Eight spins with all-to-all anisotropic exchange: bounds from sums of squares

Eight spins ½ in a fully symmetric state have antiferromagnetic couplings along x and ferromagnetic ones along y, in a field (1.5, 0, 15). On the 9 states of S = 4, with [S_x, S_y] = iS_z,
H = 2 S_x² − 3 S_y² − 1.5 S_x − 15 S_z.
Bound the lowest eigenvalue E.

Bounds are rounded outwards (lower ones down, upper ones up). Gaps and percentages come from the printed numbers, unless stated otherwise.

A coherent state along the unit vector n has ⟨S_x²⟩ = 14 n_x² + 2, so ⟨H⟩ = 28 n_x² − 42 n_y² − 6 n_x − 60 n_z − 2. At n = (0.04, 0.7, √0.5084), E ≤ −65.55. At the unrounded minimum the curvatures of ⟨H⟩/S are 10.26 and 34.96, so harmonic fluctuations would lower its −65.557 by (√34.96 − √10.26)²/4, to −67.392 (uncertified). With m the projection on the unrounded best n, the states m = 3 and 2 lie 22.6 and 41.8 above m = 4, and |⟨4|H|2⟩| ≈ 9.34. Mixing m ≥ 2 gives E ≤ −67.603 and m ≥ 0 gives E ≤ −68.393.

Berezin–Lieb. H is an integral over coherent-state projectors, which resolve the identity, of a function found by S_x → 5 n_x and S_x² → 5·5.5 n_x² − 2.5. So E is at least that function's minimum on the sphere. The function is 55 n_x² − 82.5 n_y² − 7.5 n_x − 75 n_z + 2.5. Adding 82.5 (n² − 1) and completing squares, E ≥ 2.5 − 82.5 − 3.75²/137.5 − 37.5²/82.5 ≥ −97.15.

Real squares. Adding 3 times the Casimir S_x² + S_y² + S_z² = 20 gives H + 60 = 5 S_x² + 3 S_z² − 1.5 S_x − 15 S_z. Completing each square, E ≥ −60 − 0.75²/5 − 7.5²/3 ≥ −78.87. Equality would need the sharp values S_x = 0.15 and S_z = 2.5, against ΔS_x ΔS_y ≥ |⟨S_z⟩|/2 = 1.25.

Complex squares are positive too, and bring in the commutators:
A = 5.05 S_x + 0.5 iS_y − 0.75, A†A = 25.5025 S_x² + 0.25 S_y² − 7.575 S_x − 2.525 S_z + 0.5625,
B = 3.05 S_z − 7.25, B†B = 9.3025 S_z² − 44.225 S_z + 52.5625.
With 3.05 times the Casimir,
H + 61 = 5.05 S_x² + 0.05 S_y² + 3.05 S_z² − 1.5 S_x − 15 S_z = A†A/5.05 + B†B/3.05 + r S_y² − 0.75²/5.05 − 7.25²/3.05,
where r = 0.05 − 0.5²/5.05 ≈ 0.00050 > 0. So E ≥ −61 − 0.75²/5.05 − 7.25²/3.05 ≥ −78.35.

Diagonalization gives E ≤ −70.21433, which is about 4.66 below the best coherent state's −65.557. Gaps are shares of that 4.66. The ground state's unrounded moments give ⟨A†A/5.05⟩ ≈ 1.4, ⟨B†B/3.05⟩ ≈ 6.7 and ⟨r S_y²⟩ ≈ 0.0037. The harmonic estimate is too high by 61%. The best sums of squares of polynomials of degree d in the spin give these bounds, beside the (uncertified) moments of their dual solutions. Each row has its own certificate, which isn't printed, so d = 1 can beat the rounded squares above.
d | operators | E ≥ | gap | ⟨S_x²⟩ | ⟨S_y²⟩ | ⟨S_z²⟩ | ⟨S_x⟩ | ⟨S_z⟩ | time
1 | 4 | −78.32125 | 174% | 0.12 | 14.12 | 5.76 | 0.15 | 2.40 | 10 ms
2 | 9 | −70.23985 | 0.55% | 0.56 | 7.44 | 12.00 | 0.17 | 3.25 | 50 ms
3 | 16 | −70.21437 | 0.00086% | 0.56 | 7.38 | 12.06 | 0.17 | 3.26 | 0.1 s
exact | – | −70.21434 | – | 0.56 | 7.38 | 12.06 | 0.17 | 3.26 | –

For other spins, with the linear terms multiplied by S/4, the energy, that scale and each method's gap are below. The row S = 4 uses the figures above, and the others unrounded ones.
S | E ≤ | scale | Berezin–Lieb | real squares | d = 1 | d = 2
2 | −18.62 | 2.34 | 658% | 175% | 158% | ≤0.01%
4 | −70.21 | 4.66 | 578% | 186% | 174% | 0.55%
8 | −270.88 | 6.40 | 821% | 321% | 311% | 7.5%
16 | −1071.20 | 7.67 | 1381% | 607% | 598% | 25%